Ground state of 16 particles with the inverse-cube repulsion 1/r³ on an open cylinder

16 identical classical particles lie on the cylinder ρ = 1, 0 ≤ z ≤ 4 (ρ is the distance from the z axis). Each of the 120 pairs adds v = 1/r³, with r the straight-line distance. Enclose the lowest energy E₀ over all configurations.

Bounds are rounded outwards (lower ones down, upper ones up). Gaps come from the printed bounds.

The tangent in r² at r = 3.27 gives v ≥ 0.071498 − 0.004012r² (rounded outwards). All points lie in a ball of squared radius 5, so Σ_pairs r² ≤ 1280, and E₀ ≥ 3.4. A regular 16-gon at ρ = 1 has the distances 0.39, 0.765, 1.111, 1.414, 1.663, 1.848, 1.962, 2. Unrounded, they give v = 16.83, 2.230, 0.7289, 0.3536, 0.2175, 0.1585, 0.1325, 0.1250, so E₀ ≤ 332.

The best of 600 numerical descents (point group D4d), with its particles grouped by place on the meridian, and with distances and energies from the unrounded positions:
particles | ρ | z | azimuths φ (°) | nearest r | Σv within
4 | 1 | 0 | 0 90 180 270 | 1.414 | 1.664
4 | 1 | 1.31 | 45 135 225 315 | 1.414 | 1.664
4 | 1 | 2.69 | 0 90 180 270 | 1.414 | 1.664
4 | 1 | 4 | 45 135 225 315 | 1.414 | 1.664
Pairs between rows add 2.981 (1 with 2), 0.597 (1 with 3), 0.212 (1 with 4), 2.685 (2 with 3), 0.597 (2 with 4), 2.981 (3 with 4). The total, verified and rounded up, gives E₀ ≤ 16.709.

Let K(x, x′) = Σ_m K_m(s, s′) cos m(φ − φ′), s being the place on the meridian. If each K_m is a positive semidefinite form in a few functions of s, then Σ_ij K, with i = j included, is a sum of squares. Subtracting it and sharing the one-body terms among the pairs gives E₀ ≥ 120 min [v − 2K(x, x′) + W(x) + W(x′)] with W = −K(x, x)/15. With functions adapted to the trial configuration above, a semidefinite program picks K at sampled positions, and the minimum is then bounded rigorously on small cells that cover all positions. Its dual, the relaxed optimum, is a pair distribution that no configuration need have. The table gives its (uncertified) particle count and mean z in zones cut midway between the rows above, omitting zones with under 0.01 and merging neighbours whose means nearly coincide. Gaps are relative to 16a|v′(a)| = 17.1, with a = 1.41 the median nearest distance.
functions for m = 0, 1, … | relaxed optimum | lower bound | gap | seconds
4 2 1 | 6.08 at ≈0, 3.92 at 2, 6 at 4 | 9.79 | 40% | 6.3
5 4 3 | 4.98 at 0.01, 3.08 at 1.47, 2.93 at 2.55, 5.01 at 3.99 | 14.40 | 14% | 6.9
7 6 5 4 1 | 4.42 at ≈0, 3.58 at 1.36, 3.57 at 2.64, 4.43 at 4 | 16.429 | 1.6% | 7.5
10 8 8 7 6 4 1 | 4.35 at ≈0, 3.65 at 1.35, 3.65 at 2.65, 4.35 at 4 | 16.552 | 0.92% | 9.6
13 12 11 10 10 8 7 5 2 | 4.32 at ≈0, 3.68 at 1.35, 3.68 at 2.65, 4.32 at 4 | 16.596 | 0.66% | 17

A harmonic costs nothing on a thin ring where its own sum vanishes. On the trial's first row of 4, the unrounded angles give Σ_ij cos m(φ − φ′) = 0, 0, 0, 16, 0, 0, 0, 16 for m = 1 to 8. Of the best kernel's gap of 0.113 (with shares from unrounded values), 57% is the trial's Σ_ij K, led by m = 0 (53%) and m = 4 (4%). Passing from sampled positions to whole cells loses 8%, and the rest is pairs above the minimum.

The number n of particles with 0.625 < z < 3.375 is 8 in the trial and 7.36 in the best kernel's relaxed optimum. Once n is fixed, pairs with two, one or no particles there can have separate minima. For n = 8 a new kernel gives 28 × 0.168549 + 64 × 0.138743 + 28 × 0.110838 ≥ 16.702. One more kernel is made for n = 0 to 7 together and one for n = 9 to 16 together (53 s in all), and each n takes the best bound from any kernel, the earlier ones included:
n | E, at least
0 to 5 | 16.968
6 | 16.806
7 | 16.630
8 | 16.702
9 | 17.296
10 | 17.862
11 to 16 | 18.350
Bounds above 16.709 rule out all but n = 7 and 8 for a ground state. In all, 16.630 ≤ E₀ ≤ 16.709, a gap of 0.46% against the tangent's 78%.